A two-dimensional donor with Rashba coupling, in an in-plane Zeeman field

In effective atomic units, H = ½p² + 0.25(σ_xp_y − σ_yp_x) − 2σ_x − 1/r, with Pauli matrices σ. Enclose E, the lowest level with even parity under x → −x combined with σ_x, in the 2D continuum.

Bounds are rounded outwards (lower ones down, upper ones up), and each ε up to which W ≥ 0 is proved is rounded down. Gaps and percentages come from the printed numbers.

Without the attraction, H₀ has the lowest band ½p² − √((0.25p_y − 2)² + (0.25p_x)²). At its minimum the spin lies along the field, and the energy is E₀ = −0.25²/2 − 2 = −65/32. Below, a label (m, spin) stands for its normalized projection on the mirror sector, so that m = 0 with ↑ has the spinor (|↑⟩ + |↓⟩)/√2.

Absorbing the coupling into a matrix gauge field costs at most (0.0625 + 0.0625)/2, so the diamagnetic inequality gives E ≥ −2 − 0.0625 − 2 = −4.0625. Giving 0.44p² to the attraction puts its lowest level in this sector, n = 1/2, at −2/0.88. Then the band of H₀ − 0.44p² starts at −0.25²/0.24 − 2 = −217/96. Together, E ≥ −4.534. From above, the trial function e^(−λr) with n, m, spin = 1/2, 0, ↑ has ⟨H⟩ = 0.5λ² − 2λ − 2, and λ = 2 gives E ≤ −4.

To prove E ≥ ε, show that H − ε has no negative eigenvalue. For a share t of the kinetic energy, write H − ε = [t(p² + λ²)/2 − 1/r] + W. The bracket is diagonal in the Sturmians, which are Coulomb functions with the common exponent λ and ⟨1/r⟩ = 1. Its entries are tλn − 1, with n = radial nodes + |m| + ½, so only the first few are negative. If W ≥ 0, then W ≥ WP(PWP)⁻¹PW for any projector P (Aronszajn), and with P on a few Sturmians that leaves a finite matrix. For one function φ, with w = ⟨s, Wφ⟩ on each Sturmian s, the determinant changes sign, so that one negative eigenvalue is lifted, if ⟨φ, Wφ⟩ + Σw²/(tλn − 1) < 0. Sturmians left out of a table have w = 0.

Take t = 0.89, λ = 2 and ε = −4.067. Then the band of H₀ − 0.445p² starts at −0.25²/0.22 − 2 = −201/88. That is at least ε + tλ²/2 = −2.287, so W ≥ 0. For the single Sturmian φ with n, m, spin = 1/2, 0, ↑,
  Wφ = [0.11/r + 2.067 + 0.25(σ_xp_y − σ_yp_x) − 2σ_x]φ.
The table has each operator's element between s and φ at λ = 1. By scaling, w is their sum with the weights 2.067/2 = 1.0335, 0.25 and −2/2 = −1, plus 0.11 for s = φ.
s (n, m, spin) | overlap | σ_xp_y − σ_yp_x | σ_x | w | tλn − 1 | w²/(tλn − 1)
1/2, 0, ↑ | 1/2 | 0 | 1/2 | 0.12675 | −0.11 | −0.14605
3/2, 0, ↑ | −1/2 | 0 | −1/2 | −0.016750 | 1.67 | 1.68e-4
3/2, 1, ↓ | 0 | √2/2 | 0 | 0.17678 | 1.67 | 0.018713
The last column and ⟨φ, Wφ⟩ = 0.12675 add up to −4.2e-4 < 0. That lifts the bracket's only negative entry, so E ≥ −4.067.

A mixture φ = Σ c·s does better, at t = 0.44, λ = 3 and ε = −4.06. Then the band of H₀ − 0.22p² starts at −0.25²/1.12 − 2 = −921/448. That covers ε + tλ²/2 = −2.08. With ⟨X⟩ for ⟨s, Xφ⟩ at λ = 3,
  w = ⟨s, Wφ⟩ = 1.68·n·c − 0.44⟨1⟩ + 0.25⟨σ_xp_y − σ_yp_x⟩ − 2⟨σ_x⟩.
s (n, m, spin) | c | ⟨1⟩ | ⟨σ_xp_y − σ_yp_x⟩ | ⟨σ_x⟩ | w | tλn − 1 | w²/(tλn − 1)
1/2, 0, ↑ | 20 | 3.83333 | −0.707107 | 3.83333 | 7.2699 | −0.34 | −155.45
3/2, 0, ↑ | −3 | −4.8333 | 0 | −4.8333 | 4.2333 | 0.98 | 18.287
3/2, 1, ↑ | 0 | 0 | 0 | −0.50000 | 1.0000 | 0.98 | 1.02
3/2, 1, ↓ | −1 | −0.50000 | 14.142 | 0 | 1.2355 | 0.98 | 1.5576
5/2, 0, ↑ | 0 | 1.0000 | 0.70711 | 1.0000 | −2.2632 | 2.3 | 2.2270
5/2, 1, ↑ | 0 | 0 | 0 | 0.28868 | −0.57736 | 2.3 | 0.145
5/2, 1, ↓ | 0 | 0.28868 | −3.6742 | 0 | −1.0456 | 2.3 | 0.475
Here Σ cw = 131.5 and the last column sums to −131.7. Their total is negative, so E ≥ −4.06.

Now P takes all Sturmians with n ≤ N. The upper bound is Rayleigh–Ritz's in the same shells, with its own λ, and both are checked in interval arithmetic.
N | functions | λ | t | lower | upper | gap/binding | seconds, given λ
1/2 | 1 | 2 | 0.89 | −4.066 | −4.000 | 0.033 | 0.01
3/2 | 4 | 2.3 | 0.72 | −4.04513 | −4.04379 | 6.7e-4 | 0.01
5/2 | 9 | 2.3 | 0.72 | −4.044647 | −4.044606 | 2.0e-5 | 0.009
9/2 | 25 | 2.3 | 0.72 | −4.044630973 | −4.044630923 | 2.5e-8 | 0.01
The binding energy obeys 2.013380923 ≤ E₀ − E ≤ 2.013380973, and relative gaps use its lower end. The earlier lower bounds fall short of the best upper one by 0.89% (diamagnetic inequality), 24% (shared kinetic energy), 1.1% (one-function projection) and 0.76% (mixture).

Perturbation theory from −2 adds −2 at first order, and −0.0625 (|m| = 1) at second order. Its total, −4.0625, is below the best lower bound by 0.89% of the binding energy.

At N = 5/2 and λ = 2.3, a small t leaves more Sturmians with tλn < 1, and a large t makes W ≥ 0 fail sooner:
t | 1/(tλ) | W ≥ 0 is proved up to ε = | lower
0.07 | 6.21 | −2.219 | none found
0.2 | 2.17 | −2.569 | −4.04495
0.4 | 1.09 | −3.111 | −4.044698
0.72 | 0.604 | −4.017 | −4.044647
0.85 | 0.512 | −4.457 | −4.457

The best Ritz function's moments (uncertified), with the first trial's in brackets, are ⟨1/r⟩ ≈ 4.01 (4.00), ⟨r⟩ ≈ 0.498 (0.500), ⟨σ_xp_y − σ_yp_x⟩ ≈ −0.356 (0) and ⟨σ_x⟩ ≈ 0.997 (1.00). The weights of abs(m) = 0, 1 and 2 are 0.98686, 0.01311 and 2.4e-5.

Other levels, bounded the same way:
sector | level | lower | upper | level − E ≥ | ≤
odd mirror parity | 1 | −2.2609 | −2.2608 | 1.7837 | 1.7839

Varying the Zeeman field:
Zeeman field | E₀ | binding at least | at most
0 | −0.03125 | 2.0305 | 2.0306
1 | −33/32 | 2.0182 | 2.0183
2 | −65/32 | 2.0133 | 2.0134
4 | −4.03125 | 2.0088 | 2.0089
8 | −8.03125 | 2.0054 | 2.0055